The magnetization curve of the spin-(1, ½) XXZ two-leg ladder with single-ion anisotropy

Each cell n ∈ ℤ has spins aₙ and bₙ of lengths 1 and ½ (ħ = 1), and

H = H₀ − h Sᶻ_total, with H₀ = Σₙ [aˣₙaˣₙ₊₁ + aʸₙaʸₙ₊₁ + bˣₙbˣₙ₊₁ + bʸₙbʸₙ₊₁ + 1.5 (aᶻₙaᶻₙ₊₁ + bᶻₙbᶻₙ₊₁) + 0.5 (aˣₙbˣₙ + aʸₙbʸₙ) + 0.75 aᶻₙbᶻₙ + 2 (aᶻₙ)²].

Bound M, the ground state's Sᶻ per cell, for h ≥ 0.

Bounds on energies, M and h are rounded outwards (lower ones down, upper ones up). Widths come from the printed bounds.

Let e(h) be the ground-state energy per cell. At h = 4.8, the translates of

K = aˣ₁aˣ₂ + aʸ₁aʸ₂ + bˣ₁bˣ₂ + bʸ₁bʸ₂ + 1.5 aᶻ₁aᶻ₂ + 1.5 bᶻ₁bᶻ₂ + 0.25 (aˣ₁bˣ₁ + aʸ₁bʸ₁) + 0.25 (aˣ₂bˣ₂ + aʸ₂bʸ₂) + 0.375 aᶻ₁bᶻ₁ + 0.375 aᶻ₂bᶻ₂ + (aᶻ₁)² + (aᶻ₂)² − 2.4 aᶻ₁ − 2.4 aᶻ₂ − 2.4 bᶻ₁ − 2.4 bᶻ₂

add up to H. The lowest sectors of K begin at −2.127 for total Sᶻ = 0 (10 states), −3.476 for 1 (8), −4.253 for 2 (4) and −2.95 for 3 (1). So e(4.8) ≥ −4.253.

Below, L ≤ e comes in the same way from clusters of up to nine spins, with optimized weights. These are separate certificates, which are not printed, and L(4.8) = −3.819 improves on the bound from K. A matrix-product state with ⟨H₀⟩ ≤ ε and magnetization m (both rounded safely) gives e ≤ U = ε − hm, rounded up. Reversing all spins shows that M ≥ 0 for h > 0. A ground state at h is a trial state at h′, so (h′ − h)M ≤ U(h) − L(h′), and the best h′ on each side gives the last column. A cluster certificate proves M = 1.5 for h > 7.406.

h | ε | m | U | L | proved M
0 | −1.2379 | 0 | −1.2379 | −1.326 | within ±0.18
0.6 | −1.2044 | 0.1095 | −1.2701 | −1.348 | 0 to 0.29
1.2 | −1.0927 | 0.2328 | −1.372 | −1.442 | 0.04 to 0.41
1.8 | −0.8855 | 0.3704 | −1.5522 | −1.615 | 0.18 to 0.54
2.4 | −0.5675 | 0.5218 | −1.8198 | −1.876 | 0.34 to 0.71
3 | −0.0898 | 0.6984 | −2.185 | −2.241 | 0.51 to 0.87
3.6 | 0.39 | 0.8448 | −2.6512 | −2.703 | 0.68 to 0.98
4.2 | 0.7609 | 0.9403 | −3.1883 | −3.239 | 0.80 to 1.06
4.8 | 1.098 | 1.0154 | −3.7759 | −3.819 | 0.89 to 1.12
5.4 | 1.4466 | 1.0837 | −4.4053 | −4.458 | 0.97 to 1.18
6 | 1.8482 | 1.1542 | −5.077 | −5.118 | 1.04 to 1.24
6.6 | 2.3691 | 1.2367 | −5.7931 | −5.819 | 1.12 to 1.34
7.2 | 3.2505 | 1.3638 | −6.5688 | −6.592 | 1.24 to 1.47
7.8 | 4.25 | 1.5 | −7.45 | −7.45 | 1.5

The trial magnetization rises at every step of this grid until it saturates.

At h = 3.6, the rows 3 and 4.8 give (−2.241 + 2.6512)/0.6 ≤ M ≤ (−2.6512 + 3.819)/1.2. That interval depends on the cluster (a run of sites in the order a₁, b₁, a₂, …) as follows.

best of up to three clusters of each length, by the sum of both L | L(3) | L(4.8) | M(3.6) | width, as a part of saturation | time
a₁…b₂ | −2.576 | −4.253 | 0.12 to 1.34 | 81% | 0.04 s
a₁…a₃ | −2.332 | −3.88 | 0.53 to 1.03 | 33% | 0.07 s
a₁…b₃ | −2.321 | −3.879 | 0.55 to 1.03 | 32% | 0.1 s
a₁…a₄ | −2.273 | −3.866 | 0.63 to 1.02 | 26% | 1 s
a₁…b₄ | −2.265 | −3.866 | 0.64 to 1.02 | 25% | 2 s
first table (up to 9 spins) | −2.241 | −3.819 | 0.68 to 0.98 | 20% | 12 s

The rounded table can't prove an exactly flat plateau, but it limits how wide one can be. A state of magnetization M has ⟨H₀⟩ ≥ L + hM for every row of the first table. To be a ground state it must lie at or below every trial energy, which is possible only between the fields listed here for chosen values of M.

M | ⟨H₀⟩ ≥ | lowest h | highest h
0 | −1.326 | 0 | (−1.0927 + 1.326)/0.2328 ≤ 1.01
1/2 | −0.676 | (−0.676 + 0.8855)/(0.5 − 0.3704) ≥ 1.61 | (−0.0898 + 0.676)/(0.6984 − 0.5) ≤ 2.96
1 | 0.981 | (0.981 − 0.39)/(1 − 0.8448) ≥ 3.80 | (1.4466 − 0.981)/(1.0837 − 1) ≤ 5.57